Stability against breakup of t t p̄ μ⁻

Four point charges move in continuous three-dimensional space, with H = Σ pᵢ²/2mᵢ + Σᵢ<ⱼ qᵢqⱼ/rᵢⱼ and ħ = 1. Particles 1 to 4 are t, t, p̄, μ⁻, with charges +1, +1, −1, −1 and masses 26.58, 26.58, 8.88, 1 in muon masses, so that energies are in muonic hartree. Only Coulomb forces act, and nothing decays. E is the bottom of the spectrum, at zero total momentum, with identical particles symmetric in space. Labels such as 13 name groups of particles. Is there a bound state, and by how much?

All bounds are rounded outwards (lower ones down, upper ones up), with T and the required −V rounded up. Percentages come from the printed numbers and, except the first trial function's, are rounded down.

By the HVZ theorem the continuum starts at the lowest breakup into two fragments. A trial energy proves binding only against lower bounds on those. A fragment with no attraction counts as 0, and a pair with attraction −g/r and ν = 1/mᵢ + 1/mⱼ has −g²/(2ν). Triples are bounded below by a verified local energy (Barta) or by their pairs. Upper bounds come from Gaussians or from their own breakups. Rounded outwards:
13 (t p̄), 23: g = 1, ν = 1/26.58 + 1/8.88, energy [−3.3282, −3.3281]
14 (t μ⁻), 24: g = 1, ν = 1/26.58 + 1, energy [−0.4819, −0.4818]
123 (t t p̄): [−3.5737, −3.5521], at least 6.7% below its pair 13
124 (t t μ⁻): [−0.5480, −0.5463], at least 13% below its pair 14
134 (t p̄ μ⁻), 234: [−3.3346, −3.3281], not shown to be below its pair 13

The breakups, up to symmetry, are:
fragments | their charges | energy
13 + 24 | 0, 0 | [−3.8101, −3.8099]
123 + 4 | +1, −1 | [−3.5737, −3.5521]
134 + 2 | −1, +1 | [−3.3346, −3.3281]
124 + 3 | +1, −1 | [−0.5480, −0.5463]
12 + 34 | +2, −2 | 0
The lowest is 13 + 24.

A first trial function is exp(−Σ aᵢⱼrᵢⱼ²), with a₁₃ = a₂₃ = 5.3, a₁₄ = a₂₄ = 0.13 and the rest zero. Its kinetic energy is (3/2)Σaν ≈ (3/2)(2 × 5.3 × 0.1502 + 2 × 0.13 × 1.038) ≈ 2.79. Each ⟨1/r⟩ is √(8/(πΩ)), where Ω is the pair's resistance in a network of conductances aᵢⱼ: Ω₁₂ = 0.3683, Ω₁₃ = Ω₂₃ = 0.1864, Ω₁₄ = Ω₂₄ = 3.938, Ω₃₄ = 3.940. The potential energy is 2.629 − 2 × 3.696 − 2 × 0.8041 + 0.8039 ≈ −5.57. The total, about −2.78, is 27% short of −3.8101.

Sums of such Gaussians, symmetrized and with every aᵢⱼ locally optimized as a random search adds terms, under a growing cap on their widths, give in ball arithmetic the upper bounds U. Margins are relative, and rounded down.
Gaussians | U | margin below −3.8101 | seconds
1 | −3.36 | −11.9% | 0.04
3 | −3.84 | 0.784% | 0.2
8 | −3.99 | 4.72% | 0.5
20 | −4.0319 | 5.82% | 2.0
60 | −4.0392 | 6.01% | 6.0
200 | −4.0396 | 6.02% | 21

U first passes −3.8101 with three Gaussians. The system is bound, by at least 0.229. A separate splitting of H into triples gives E ≥ −4.419, so the binding energy is at most 0.610.

In the last trial state (⟨1/r⟩ is rounded so as to raise the energy, and ⟨r⟩ is uncertified):
pairs | qᵢqⱼ | ⟨1/r⟩ | ⟨r⟩ | ⟨r⟩ of the pair alone
12 | +1 | 2.3284 | 0.534 | –
13, 23 | −1 | 4.7144 | 0.365 | 0.225
14, 24 | −1 | 0.93289 | 1.57 | 1.56
34 | +1 | 0.88710 | 1.60 | –
Its potential energy is thus V ≤ −8.0790, and its kinetic energy is found to be T ≤ 13.199/m₁ + 13.199/m₂ + 22.840/m₃ + 0.47461/m₄. For other masses the same state, best dilated, gives E ≤ −V²/(4T). That proves binding if it's below each breakup whose fragments don't have opposite charges, since a 1/r tail binds any that do. For example:
change | T | E ≤ | those breakups ≥ | verdict
m₁ × 0.8 | 4.1640 | −3.918 | −3.806 (14 + 23) | bound
m₁ × 1.25 | 3.9406 | −4.140 | −3.986 (13 + 24) | bound
m₃ × 0.8 | 4.6829 | −3.484 | −3.285 (13 + 24) | bound
m₃ × 1.25 | 3.5255 | −4.628 | −4.397 (13 + 24) | bound
m₄ × 0.8 | 4.1585 | −3.923 | −3.717 (13 + 24) | bound
m₄ × 1.25 | 3.9450 | −4.136 | −3.926 (13 + 24) | bound
m₁ and m₂ × 0.8 | 4.2882 | −3.805 | −3.610 (13 + 24) | bound
m₁ and m₂ × 1.25 | 3.8413 | −4.247 | −3.989 (13 + 24) | bound
At the original masses it's enough that −V ≥ 7.8467 > √(4 × 4.0399 × 3.8101). The repulsions add up to at most 3.216 and can only raise thresholds, so they could all be 7.2% stronger.

Suppose that only one level of the trial state's symmetry lay below ρ = −3.8101, which isn't proved. With the state's variance of 0.289 and ρ − U ≥ 0.229, Temple's inequality would give E ≥ −4.039668 − 0.289/0.229 ≥ −5.31, no better than −4.419. A further calculation, which weights the residual by the inverse kinetic energy (Lehmann and Goerisch), would give −4.040192. Without the hypothesis, this shows only that some level lies between that value and ρ.